Free energy of the spin-1 Ising model with couplings of both signs in a field on the square lattice with two types of bond

The infinite square lattice has a site at each integer (x,y). Sites that differ by (1,0) share a bond of type 1, and those that differ by (0,1) share a bond of type 2. Each site has a spin σ = +1, 0 or −1. The Boltzmann weight has a factor (5/2)^(σᵢσⱼ) for each bond of type 1, (3/4)^(σᵢσⱼ) for each bond of type 2 and 2^σᵢ for each site. Bound κ = lim Z^(1/N), where Z sums these weights on a rectangle of N sites with free boundaries. The free energy per site is −kT ln κ.

Bounds are rounded outwards (lower ones down, upper ones up). Gaps and percentages come from the printed numbers.

Let λₙ and μₙ be the growth factors of Z per row on an open strip and on a cylinder, with rows of n sites along y. Building Z column by column instead uses a matrix S that is symmetric, because the weights are mirror symmetric. Rayleigh's principle for S, with half of a strip as trial vector, gives κ^(n−m) ≥ λₙ/λₘ for odd m < n, and tr Sⁿ gives κⁿ ≤ μₙ for even n (Calkin–Wilf).

Each growth factor is the top eigenvalue of a transfer matrix T. Rows equivalent under spatial symmetry form one class. Entry (i, j) sums the weights of all rows of class j that can follow one of class i.

Strip of 1, on +, 0, −: 20T = [100 20 4; 40 20 10; 16 20 25] maps (17, 8, 5) to (1880, 890, 557), so 1880/17 ≤ 20λ₁ ≤ 557/5. Numerically, λ₁ ≈ 5.5335.
Strip of 2, on ++, +0, +−, 00, 0−, −−: 4800T = [90000 48000 12800 4800 1920 144; 36000 33600 18560 4800 3360 360; 14400 27840 41024 4800 6960 900; 14400 19200 12800 4800 4800 900; 5760 13440 18560 4800 8400 2250; 2304 7680 12800 4800 12000 5625] maps (16, 8, 6, 4, 3, 2) to (1926048, 986160, 741144, 496200, 359940, 241554), so 359940/3 ≤ 4800λ₂ ≤ 496200/4. Numerically, λ₂ ≈ 25.283.
Cylinder of 2, joined both ways round, on ++, +0, +−, 00, 0−, −−: 57600T = [810000 576000 204800 57600 23040 1296; 324000 403200 296960 57600 40320 3240; 129600 334080 656384 57600 83520 8100; 129600 230400 204800 57600 57600 8100; 51840 161280 296960 57600 100800 20250; 20736 92160 204800 57600 144000 50625] maps (49, 29, 28, 16, 14, 10) to (63385520, 37402160, 36589352, 20575400, 18067460, 12866954), so 20575400/16 ≤ 57600μ₂ ≤ 36589352/28. Numerically, μ₂ ≈ 22.489.

Each eigenvalue lies between a Rayleigh quotient and the largest ratio (Tv)ᵢ/vᵢ of a positive vector (Collatz–Wielandt), and what follows uses those enclosures unrounded, or the exact values. The table takes the best m, and gives the least gap so far in ln κ over the estimated entropy, Δ ≈ 0.664 per site.
n | m | κ ≥ | κ ≤ | gap/Δ | time
2 | 1 | 4.5691 | 4.7423 | 5.6% | <0.01 s
3 | 1 | 4.6573 | – | 2.7% | <0.01 s
4 | 3 | 4.6967 | 4.7078 | 0.36% | <0.01 s
5 | 3 | 4.7032 | – | 0.15% | <0.01 s
6 | 5 | 4.70635 | 4.70711 | 0.024% | <0.01 s
7 | 5 | 4.70681 | – | 0.0096% | <0.01 s
8 | 7 | 4.707030 | 4.707083 | 0.0017% | 0.07 s
9 | 7 | 4.707062 | – | 0.00067% | 0.08 s
10 | 9 | 4.7070774 | 4.7070811 | 0.00012% | 0.8 s
11 | 9 | 4.7070797 | – | 4.5×10⁻⁵% | 1 s
12 | 11 | 4.70708079 | 4.70708105 | 8.3×10⁻⁶% | 16 s

Parity matters here: λ₃/λ₂ = 4.747 exceeds κ and μ₃^(1/3) = 4.7027 is below κ. In ln κ, the row n = 4 lies 0.33% of Δ below the best lower bound and 0.023% above the best upper one, whereas the naive λ₄^(1/4) = 4.873 lies 5.2% above the upper. Strips and cylinders with rows along x give 4.7064 ≤ κ ≤ 4.7100 up to n = 8.

Altogether 1.549067926 ≤ ln κ ≤ 1.549067982. Averaging each interaction independently, like Pauling, gives κ ≈ 7/2 × 569/588 × 697/490 = 4.8177, whose logarithm lies 3.5% of Δ above the upper bound.